Hydrogen in a magic-angle cone with a Robin wall: local-energy bounds

In atomic units, H = −½∇² − 1/r acts in the 3D continuum region r < 2, cos θ > 1/√3, with ∂ψ/∂r = −0.25ψ at r = 2 and ψ = 0 on the cone. Bound E, the lowest level with the angular factor 3cos²θ − 1, from both sides. Levels are counted within that sector.

Bounds are rounded outwards (lower ones down, upper ones up). Gaps come from the printed numbers.

The angular factor is an eigenfunction of the angular Laplacian with eigenvalue −6. Put r = 2x and write the radial function as r² f(x). On 0 < x < 1,
  Hf = [−x f″ − 6f′ − 4f]/(8x).
The boundary condition is f′(1) = −(5/2)f(1). If f > 0 inside, E lies between the extremes of the local energy e = Hf/f (Barta). For e to stay finite, f needs f′(0) = −(2/3)f(0) (the cusp).

For f = a₀ + a₁x + a₂x² that means 2a₀ + 3a₁ = 0 and 5a₀ + 7a₁ + 9a₂ = 0, so f = 27 − 18x − x². Then e = (43 + 2x)/(108 − 72x − 4x²), which is least at x = 0 and greatest at x = 1, so 43/108 ≤ E ≤ 45/32.

Degree 5 allows:
  f = 42 − 28x − 16x² + 11x³ + 3x⁴ − 2x⁵,
  f′ = −28 − 32x + 33x² + 12x³ − 10x⁴,
  f″ = −32 + 66x + 36x² − 40x³,
  8x·Hf = 336x − 200x² − 152x³ + 88x⁴ + 8x⁵,
  e = (42 − 25x − 19x² + 11x³ + x⁴)/(42 − 28x − 16x² + 11x³ + 3x⁴ − 2x⁵).
Expand both polynomials in x^j(1 − x)^(5 − j):
j | numerator | denominator | ratio
0 | 42 | 42 | 1.0000
1 | 185 | 182 | 1.0165
2 | 301 | 292 | 1.0308
3 | 224 | 215 | 1.0419
4 | 76 | 75 | 1.0133
5 | 10 | 10 | 1.0000
The denominators are positive, so f has no other zero and e is a weighted mean of the ratios. Rows 0 and 3 prove 1.0000 ≤ E ≤ 1.0419. Subdivision sharpens that to 0.9999 ≤ E ≤ 1.0280, with e least at x = 0.

Degree 7 does better:
  f = 936 − 624x − 365x² + 272x³ + 53x⁴ − 51x⁵ + 3x⁷,
  f′ = −624 − 730x + 816x² + 212x³ − 255x⁴ + 21x⁶,
  f″ = −730 + 1632x + 636x² − 1020x³ + 126x⁵,
  8x·Hf = 7606x − 5068x² − 2996x³ + 2338x⁴ + 204x⁵ − 252x⁶ − 12x⁷,
  e = (3803 − 2534x − 1498x² + 1169x³ + 102x⁴ − 126x⁵ − 6x⁶)/(3744 − 2496x − 1460x² + 1088x³ + 212x⁴ − 204x⁵ + 12x⁷).
Expand both polynomials in x^j(1 − x)^(7 − j):
j | numerator | denominator | ratio
0 | 3803 | 3744 | 1.015759
1 | 24087 | 23712 | 1.015815
2 | 63161 | 62188 | 1.015646
3 | 88774 | 87388 | 1.015860
4 | 72223 | 71084 | 1.016023
5 | 34067 | 33544 | 1.015591
6 | 8651 | 8512 | 1.016330
7 | 910 | 896 | 1.015625
Rows 5 and 6 prove 1.015591 ≤ E ≤ 1.016330. Subdivision sharpens that to 1.015625 ≤ E ≤ 1.015931, with e least at x = 1.

The next level in the sector is Δ ≈ 4.84 higher. Polynomials fitted to flatten e about a numerical solution's energy, checked exactly, give:
degree | lower | upper | gap/Δ | seconds
4 | 1.000 | 1.032 | 0.0066 | 0.007
6 | 1.01575 | 1.01599 | 5.0e-5 | 0.009
8 | 1.0158707 | 1.0158718 | 2.3e-7 | 0.01

At E ≈ 1.0159 the eigenfunction's series begins 1 − 0.667x − 0.390x² + 0.291x³ + 0.0557x⁴ − 0.0517x⁵, and f/936 begins 1 − 0.667x − 0.390x² + 0.291x³ + 0.0566x⁴ − 0.0545x⁵. The printed f of degree 7 has ⟨r⟩ ≈ 1.630, against 1.630 for the eigenfunction (both uncertified). Its bounds are 6.3e-5 Δ apart, while its mean energy agrees with E to 1e-8 Δ.

The sector's lowest level of H + gr² is concave in g, with slope ⟨r²⟩. Local-energy bounds put it above 1.043199 at g = 0.01, above 0.988516 at g = −0.01 and below 1.015872 at g = 0. The two chords give 2.7327 ≤ ⟨r²⟩ ≤ 2.7356.